Three lower bounds compared for a quadratic-plus-sextic potential on the line

(a) A particle on the line has H = −d²/dx² + V with V = 2x⁶ + x²/4 (ħ²/2m = 1). E₀ is its lowest energy. Bound E₀ by a solvable potential, by a factorization and by Temple's inequality.
(b) As in (a), with V = 2x⁶ + x².

Bounds are rounded outwards (lower ones down, upper ones up). Gaps, percentages and ratios of misses come from the rounded numbers as printed.

(a) The ground state has no node, so work among even states. By symmetry all formulas are written for x > 0.

The harmonic potential V₀ = x² has levels eₙ = 4n + 1. Since
  V − V₀ + 3/16 = 2x⁶ − 3x²/4 + 3/16 = 2x²(x² − 1/3)² + (4/3)(x² − 3/8)² + x²/36 ≥ 0
min–max gives E₀ ≥ 1 − 3/16 = 13/16.

For real W(x), integrating ‖ψ′ + Wψ‖² by parts gives H = A†A + U, with A = d/dx + W and U = V + W′ − W² (W(0) = 0 leaves no boundary term). As A†A ≥ 0, E₀ ≥ inf U, and a number lies under U if the difference can be written with no negative term. With W = kx³ + bx² + ax, U = (2 − k²)x⁶ − 2bkx⁵ − (2ak + b²)x⁴ − 2abx³ + (−a² + 3k + 1/4)x² + 2bx + a, and inf U is largest near a = 1.48, b = −0.379 and k = 1.12. For W = 29x³/25 − 2x²/5 + 37x/25,
  W′ = 87x²/25 − 4x/5 + 37/25 and W² = 841x⁶/625 − 116x⁵/125 + 2246x⁴/625 − 148x³/125 + 1369x²/625
  U = 409x⁶/625 + 116x⁵/125 − 2246x⁴/625 + 148x³/125 + 3849x²/2500 − 4x/5 + 37/25
  U − 69/50 = (x − 1)²[(x − 1/4)²(409x²/625 + 641x/250 + 12167/10000) + (1/4)(x − 307/1000)² + 197/500000] + 27x²/2500 + x/625 ≥ 0
so E₀ ≥ 69/50 = 1.38.

Let E₁ be the next level in this sector. The harmonic potential V₀ = 4x² has levels eₙ = 2(4n + 1). Since
  V − V₀ + 2 = 2x⁶ − 15x²/4 + 2 = 2x²(x² − 3/4)² + 3(x² − 13/16)² + 5/256 ≥ 0
min–max gives E₁ ≥ 10 − 2 = 8. If E₁ ≥ ρ, then (H − E₀)(H − ρ) ≥ 0, so a state of mean energy η < ρ and variance σ² gives Temple's bounds η − σ²/(ρ − η) ≤ E₀ ≤ η.

For ψ = φ = e^(−5x²/4), (H − 5/2)ψ = (2x⁶ − 6x²)φ. Averaging over the normalized φ², ⟨xⁿ⁺²⟩/⟨xⁿ⟩ = (n + 1)/5, so ⟨x²⟩ = 1/5, ⟨x⁴⟩ = 3/25, ⟨x⁶⟩ = 3/25, ⟨x⁸⟩ = 21/125 and ⟨x¹²⟩ = 2079/3125. Then
  (ψ, (H − 5/2)ψ) = ⟨2x⁶ − 6x²⟩ = 6/25 − 6/5 = −24/25
  ‖(H − 5/2)ψ‖² = ⟨4x¹² − 24x⁸ + 36x⁴⟩ = 8316/3125 − 504/125 + 108/25 = 9216/3125
so η = 5/2 − 24/25 = 77/50 and σ² = 9216/3125 − (24/25)² = 6336/3125. Thus E₀ ≥ 77/50 − (6336/3125)/(8 − 77/50) = 99011/80750 > 1.226.

So 1.380 ≤ E₀ ≤ 1.540, a gap of 11% of the zero-point energy. Numerically (uncertified) E₀ ≈ 1.4255. On the same scale the lower bounds 0.812, 1.380 and 1.226 miss it by 43%, 3.2% and 14%, and the upper by 8.0%. Here the factorization comes 0.1995/0.0455 ≈ 4.4 times closer than Temple's inequality.

(b) The harmonic potential V₀ = 9x²/4 has levels eₙ = (3/2)(4n + 1). Since
  V − V₀ + 2/5 = 2x⁶ − 5x²/4 + 2/5 = 2x²(x² − 1/2)² + 2(x² − 7/16)² + 11/640 ≥ 0
min–max gives E₀ ≥ 3/2 − 2/5 = 11/10.

With W = kx³ + bx² + ax, U = (2 − k²)x⁶ − 2bkx⁵ − (2ak + b²)x⁴ − 2abx³ + (−a² + 3k + 1)x² + 2bx + a, and inf U is largest near a = 1.66, b = −0.365 and k = 1.04. For W = 16x³/15 − x²/3 + 49x/30,
  W′ = 16x²/5 − 2x/3 + 49/30 and W² = 256x⁶/225 − 32x⁵/45 + 809x⁴/225 − 49x³/45 + 2401x²/900
  U = 194x⁶/225 + 32x⁵/45 − 809x⁴/225 + 49x³/45 + 1379x²/900 − 2x/3 + 49/30
  U − 39/25 = (x − 1)²[(x − 1/4)²(194x²/225 + 43x/15 + 32009/36600) + (5041/5490)(x − 81/568)²] + x²/180 ≥ 0
so E₀ ≥ 39/25 = 1.56.

The harmonic potential V₀ = 9x² has levels eₙ = 3(4n + 1). Since
  V − V₀ + 25/4 = 2x⁶ − 8x² + 25/4 = 2x²(x² − 1)² + 4(x² − 5/4)² ≥ 0
min–max gives E₁ ≥ 15 − 25/4 = 35/4.

For ψ = φ = e^(−3x²/2), (H − 3)ψ = (2x⁶ − 8x²)φ. Averaging over the normalized φ², ⟨xⁿ⁺²⟩/⟨xⁿ⟩ = (n + 1)/6, so ⟨x²⟩ = 1/6, ⟨x⁴⟩ = 1/12, ⟨x⁶⟩ = 5/72, ⟨x⁸⟩ = 35/432 and ⟨x¹²⟩ = 385/1728. Then
  (ψ, (H − 3)ψ) = ⟨2x⁶ − 8x²⟩ = 5/36 − 4/3 = −43/36
  ‖(H − 3)ψ‖² = ⟨4x¹² − 32x⁸ + 64x⁴⟩ = 385/432 − 70/27 + 16/3 = 523/144
so η = 3 − 43/36 = 65/36 and σ² = 523/144 − (43/36)² = 1429/648. Thus E₀ ≥ 65/36 − (1429/648)/(35/4 − 65/36) = 186/125 = 1.488.

So 1.560 ≤ E₀ ≤ 1.806, a gap of 15% of the zero-point energy. Numerically (uncertified) E₀ ≈ 1.6099. On the same scale the lower bounds 1.100, 1.560 and 1.488 miss it by 32%, 3.1% and 7.6%, and the upper by 12%. Here the factorization comes 0.1219/0.0499 ≈ 2.4 times closer than Temple's inequality.